Frustrating spins 5/2 on a butterfly

All 4 sites have spin s = 5/2. H = Σ J Sᵢ·Sⱼ over 5 bonds:
J = 3 on 1–2
J = 1 on 2–3, 2–4
J = x on 1–3, 1–4
As x rises from 0, bound the first point x* at which the ground state's total spin changes.

Bounds are rounded outwards (lower ones down, upper ones up), and the intercepts and slopes of the states' lines are rounded up. Percentages come from the printed bounds.

Write H = A + xB. For x ≤ 0, Lieb–Mattis applies to the sublattices {1,3,4} and {2}, of spins 3×5/2 = 15/2 and 5/2, so S = 5. Let E be the lowest energy with S = 5, and F that of the other 10 sectors. Certified diagonalization (<0.1 s) gives, at x = 0:
S | multiplets | energy ≥ | slope ⟨B⟩ ≤
1 | 15 | −27.803 | 2.189
2 | 21 | −29.772 | 4.564
3 | 24 | −31.899 | 6.990
4 | 24 | −34.113 | 9.445
5 | 21 | −36.382 | 11.916
6 | 15 | −27.276 | 11.358
7 | 10 | −16.218 | 11.008
8 | 6 | −2.940 | 11.060
The 3 sectors left out have energy ≥ −26.251.

Split B into solvable pieces, with S(…) summing spins:
  S₁·S(3,4) ≥ −(5/2)×(5 + 1) = −15
So B ≥ −15. By Weyl, F ≥ −34.113 − 15x while E's state at x = 0 gives E ≤ −36.381 + 11.916x, so x* ≥ 2.268/26.916 ≥ 0.0842.

E and F are concave, so they lie above their chords and below their states' lines ⟨A⟩ + x⟨B⟩. The spin holds while one of E's lines is under F's chords, and has changed once one of F's lines is under E's chords. A coarse scan first finds the spin changed at x = 1, so start there.
x = 1: E ≥ −26.251 with line −26.249 + 0.001x, and F ≥ −29.251 (S = 3) with line −23.249 − 5.999x.
  −36.381 + 11.916x minus F's chord is −2.268 at 0 and 4.786 at 1, so x* ≥ 1×2.268/7.054 ≥ 0.32.
  −23.249 − 5.999x minus E's chord is 13.133 at 0 and −2.997 at 1, so x* ≤ 1×13.133/16.13 ≤ 0.82.
x = 0.5: E ≥ −30.569 with line −36.152 + 11.169x, and F ≥ −29.527 (S = 4) with line −33.898 + 8.746x.
  [0, 0.5] is safe: at worst, at 0.5, −30.567 < −29.527.
  −36.152 + 11.169x minus F's chord is −1.0405 at 0.5 and 4.268 at 1, so x* ≥ 0.5 + 0.5×1.0405/5.3085 ≥ 0.59.
  −23.249 − 5.999x minus E's chord is 4.3205 at 0.5 and −2.997 at 1, so x* ≤ 0.5 + 0.5×4.3205/7.3175 ≤ 0.80.
x = 0.7: E ≥ −28.414 with line −35.578 + 10.236x, and F ≥ −29.078 (S = 4) with line −29.987 + 1.3x.
  −35.578 + 10.236x minus F's chord is −0.933 at 0.5 and 0.6652 at 0.7, so x* ≥ 0.5 + 0.2×0.933/1.5982 ≥ 0.616.
  −29.987 + 1.3x minus E's chord is 1.232 at 0.5 and −0.663 at 0.7, so x* ≤ 0.5 + 0.2×1.232/1.895 ≤ 0.631.
x = 0.62: E ≥ −29.2535 with line −35.8974 + 10.7162x, and F ≥ −29.2079 (S = 4) with line −30.4023 + 1.9267x.
  [0.5, 0.62] is safe: at worst, at 0.62, −29.253 < −29.208.
  −35.8974 + 10.7162x minus F's chord is −0.045456 at 0.62 and 0.68194 at 0.7, so x* ≥ 0.62 + 0.08×0.045456/0.727396 ≥ 0.6249.
  −30.4023 + 1.9267x minus E's chord is 0.045754 at 0.62 and −0.63961 at 0.7, so x* ≤ 0.62 + 0.08×0.045754/0.685364 ≤ 0.6254.

So 0.6249 ≤ x* ≤ 0.6254. The width is 0.080% of the lower end, and Weyl's bound reached 13% of that end. Classical spins start to cant near 0.600. Further diagonalization finds a ground state with S = 4 at x = 0.627; S = 3 or 4 (tied to rounding) at x = 1; S = 3 at x = 1.5; S = 4 at x = 2; S = 4 or 5 (tied to rounding) at x = 3; S = 5 at x = 5 and 10.